Bounds on the spin states of a square-planar d⁷ complex

The cluster has seven orbitals and 11 electrons, with model parameters in eV:
- ion A: orbitals xz, yz, xy, z² and x²−y² at ε = −28.8, with x²−y² raised by 1; U = 6, J = 0.8
- ligand L: orbitals z² and x²−y² at ε = 0; no interaction
Each atom has Σ εᵢnᵢ + U Σ nᵢ↑nᵢ↓, plus Kanamori's (U − 5J/2)nᵢnⱼ − 2J Sᵢ·Sⱼ + J(c†ᵢ↑c†ᵢ↓cⱼ↓cⱼ↑ + h.c.) for each pair of its orbitals. The hopping −t Σσ (c†ᵢσ cⱼσ + h.c.) has t = 0.6 for A(z²)–L(z²); t = 1.02 for A(x²−y²)–L(x²−y²). Ligand orbitals are named after the d orbitals whose symmetry they share.

E(S) is this finite model's lowest energy with total spin S, measured from −113.8 eV, the rounded minimum without hopping. Which spin is lowest, and how much of the Hilbert space does a proof need?

Bounds are rounded outwards (lower ones down, upper ones up, after a tiny safety margin that can shift even round values). Unless stated otherwise, differences and percentages come from the printed numbers, and those marked ≤ are rounded up.

Write n(s) for an atom with n electrons and spin s. The atomic multiplets used below are
- A: 7(3/2) at −113.8; 7(1/2) at −112.072, −110.4 and −107.528; 8(1) at −111.8 and −110.8; 8(0) at −110.920, −110.2, −109.2 and −105.480; 9(1/2) at −106.2 and −105.2; 10(0) at −96
- L: 0 for any filling

Sort the states of spin S into classes by the multiplet on each atom. If a state's parts have lengths xₖ, then ⟨H⟩ ≥ Σ fₖxₖ² − 2Σ τₖₗxₖxₗ, where fₖ is class k's atomic energy and τₖₗ, for l < k, is the norm of the hopping between two classes. So this comparison matrix's lowest eigenvalue bounds E(S) from below. H also conserves the parity of the electron count in each of {A(z²), L(z²)}, {A(x²−y²), L(x²−y²)}, A(xz), A(yz) and A(xy), so each parity sector can have its own matrix, and E(S) is at least the least of their bounds. Numerically a lowest state lies in (odd, even, even, even, even) for S = 1/2 and (odd, odd, odd, even, even) for S = 3/2. There the matrix has 12 classes for S = 1/2 and four classes for S = 3/2.

class | A L | f | τ to earlier rows, S = 1/2 | τ to earlier rows, S = 3/2 | x² at the bound, S = 3/2 | true weight
1 | 7(3/2) 4(0) | 0 | no such state | – | 0.859 | 0.859
2 | 7(1/2) 4(0) | 1.728 | – | no such state | – | –
3 | 8(1) 3(1/2) | 2 | 1.18 to 2 | 0.600 to 1 | 0.060 | 0.060
4 | 8(0) 3(1/2) | 2.88 | 0.592 to 2 | no such state | – | –
5 | 8(1) 3(1/2) | 3 | no such state | 1.02 to 1 | 0.079 | 0.079
6 | 7(1/2) 4(0) | 3.4 | – | no such state | – | –
7 | 8(0) 3(1/2) | 3.6 | 0.683 to 2 | no such state | – | –
8 | 8(0) 3(1/2) | 4.6 | 0.0967 to 2, 0.600 to 6 | no such state | – | –
9 | 7(1/2) 4(0) | 6.272 | 0.402 to 3, 0.0317 to 4, 0.232 to 7, 0.284 to 8 | no such state | – | –
10 | 9(1/2) 2(0) | 7.6 | 0.520 to 3, 0.686 to 4, 0.300 to 7 | no such state | – | –
11 | 9(1/2) 2(1) | 7.6 | 0.300 to 3, 1.19 to 4, 0.520 to 7 | no such state | – | –
12 | 8(0) 3(1/2) | 8.32 | 0.0165 to 2, 0.528 to 9, 0.223 to 10, 0.386 to 11 | no such state | – | –
13 | 9(1/2) 2(0) | 8.6 | 1.25 to 3, 0.0928 to 4, 0.721 to 7, 0.520 to 8, 0.285 to 12 | no such state | – | –
14 | 9(1/2) 2(1) | 8.6 | no such state | 1.02 to 3, 0.600 to 5 | 0.002 | 0.002
15 | 10(0) 1(1/2) | 17.8 | 0.721 to 10, 1.25 to 11, 0.600 to 13 | no such state | – | –

With their entries unrounded, the matrices' lowest eigenvalues are at least 0.2985 and −0.4672. Next, keep all states below a cut in f. Alone they give an upper bound. Keeping their coupling to the rest, whose own block is replaced by floors from its comparison matrix, gives a lower bound. For S = 3/2 the cuts keep 6, 18, 30 and 35 of 35 states. The last row is a verified diagonalization, and the others took 0.2 s in all.

method | E(1/2) | E(3/2)
classes by charge alone | ≥ 0.086 | ≥ −0.582
classes by multiplet | ≥ −0.076 | ≥ −0.490
classes by multiplet and parity | ≥ 0.298 | ≥ −0.468
cut at 1 eV | ≥ 0.298 | [−0.468, 0.001]
cut at 3 eV | [0.298, 0.587] | [−0.468, −0.166]
cut at 6 eV | [0.298, 0.498] | [−0.468, −0.448]
cut at 10 eV | [0.323, 0.326] | [−0.468, −0.467]
all states | [0.3232, 0.3233] | [−0.4672, −0.4671]

For S = 3/2 the multiplet bound in the sector shown is tight to 10⁻⁶ eV before rounding. Finer classes needn't help: for S = 1/2, splitting the charge classes by multiplet lowers the bound. The ground state is a quartet, and the doublet is 790.3 to 790.5 meV higher. Given its upper bound, the rows down to classes by charge alone already exclude the other spin shown.

With every hopping scaled, the bound by multiplet and parity and a numerical eigenvector give these brackets.

factor | E(1/2) | E(3/2) | width/|E(3/2)|
0.25 | [1.50958, 1.51008] | [−0.03263, −0.03262] | ≤0.04%
0.5 | [1.1514, 1.1553] | [−0.12719, −0.12718] | ≤0.01%
1.5 | [−0.681, −0.614] | [−0.94613, −0.94612] | ≤0.01%
2 | [−1.749, −1.626] | [−1.51122, −1.51121] | ≤0.01%